Three proposed lower bounds for Be₂⁷⁺ at R = 1.1

In atomic units and in the continuum, h = −∇²/2 − 4/r₁ − 4/r₂, with the centres fixed 1.1 apart. E is its lowest level.
Test these claims.
(a) exp(−4r₁ − 4r₂) has the local energy −16 − 16·cos θ, with θ the angle at the electron. Where r₁ = r₂ = 1.1, θ = 60°, and the electron is mostly closer, so E ≥ −16 − 8.
(b) The first atom has at least −8, and by Newton's theorem its cloud feels at most 4/1.1 from the other centre, so E ≥ −8 − 4/1.1.
(c) By Teller's theorem the total energy, with the repulsion 16/1.1, is at least that of the separated parts, so E ≥ −8 − 16/1.1.

Final and intermediate bounds are rounded outwards (lower ones down, upper ones up) unless marked otherwise, with their coefficients and those of P rounded in the safe direction. The gap comes from the printed bounds.

1. A bound that holds. Put ξ = (r₁ + r₂)/1.1, η = (r₂ − r₁)/1.1, x = η² and ψ = (ξ + c)^σ·e^(−pξ)P(x), with σ = 8.8/(2p) − 1. Then hψ/ψ + 2p²/1.1² = (GP/P − f)/(2r₁r₂), where y = 1/(ξ + c),
f = σ[2pc + σ + 1 − 2(p(c² − 1) + cσ)y + (σ − 1)(c² − 1)y²] and GP = (1 − x)(p²P − 2P′ − 4xP″) + 4xP′.
By Barta's inequality, P > 0 and GP ≥ P·max f prove that h is at least −2p²/R², with R the distance between the centres. P comes from the power series, and a polynomial is nonnegative on [0, 1] if its coefficients' running sums are.
At p = 2.73, σ = 8.8/5.46 − 1 ≈ 0.61172, and c = 0.9 gives f ≤ 3.992 − 0.038y + 0.046y² ≤ 3.992 for 0 < y ≤ 1/1.9.
P = 1 + 1.73x + 0.74x² + 0.15x³ has GP − 3.992P = 0.0009 + 0.034457x − 0.032451x² + 1.303989x³ − 1.117935x⁴, with running sums 0.0009, 0.035357, 0.002906, 1.306895, 0.18896.
So E ≥ −2·2.73²/1.1² ≥ −12.319.

2. A trial state. Take e^(−2.45ξ)Y with Y = 1 + 1.6η² + 0.9η⁴. The volume element is (ξ² − η²)dξ dη. So for charges Z₁ and Z₂ and a decay rate w in ξ, ⟨h⟩ = 2⟨w²(ξ² − 1) + (1 − η²)Y′²/Y² − R(Z₁ + Z₂)ξ − R(Z₁ − Z₂)η⟩/(R²⟨ξ² − η²⟩), with separate averages over ξ and η. The weight e^(−4.9ξ) on ξ > 1 gives ⟨ξ⟩ = 59/49 and ⟨ξ²⟩ = 3581/2401. Also
Y² = 1 + 3.2η² + 4.36η⁴ + 2.88η⁶ + 0.81η⁸ and (1 − η²)Y′² = 10.24η² + 12.8η⁴ − 10.08η⁶ − 12.96η⁸.
The weight Y² has mean 36121/10500 on |η| < 1, and gives ⟨η²⟩ ≈ 0.578422 and ⟨(1 − η²)Y′²/Y²⟩ = 32480/36121. So
⟨h⟩ ≈ 2(2.45²·0.49146 + 0.899200 − 8.8·1.20408)/(1.1²(1.49146 − 0.578422)), and ⟨h⟩ ≤ −12.213.

3. The claims.
(a) comes to −24. That's true, as E ≥ −12.319, but the argument fails. Barta's bound needs the least local energy anywhere, however unlikely the place. On the axis beyond either centre θ = 0, which gives −32.
(b) comes to −11.637 (rounded down), and is false: the trial state lies at least 0.576 below it. Newton's theorem needs a spherical cloud, and the electron can move towards the other centre.
(c) comes to −22.545 (rounded up). That's true, as E ≥ −12.319, but the argument fails. Teller's theorem is about the Thomas–Fermi functional, not the Schrödinger equation.

Result: −12.319 ≤ E ≤ −12.213. The gap is 0.87% of the trial state's total binding, 12.213.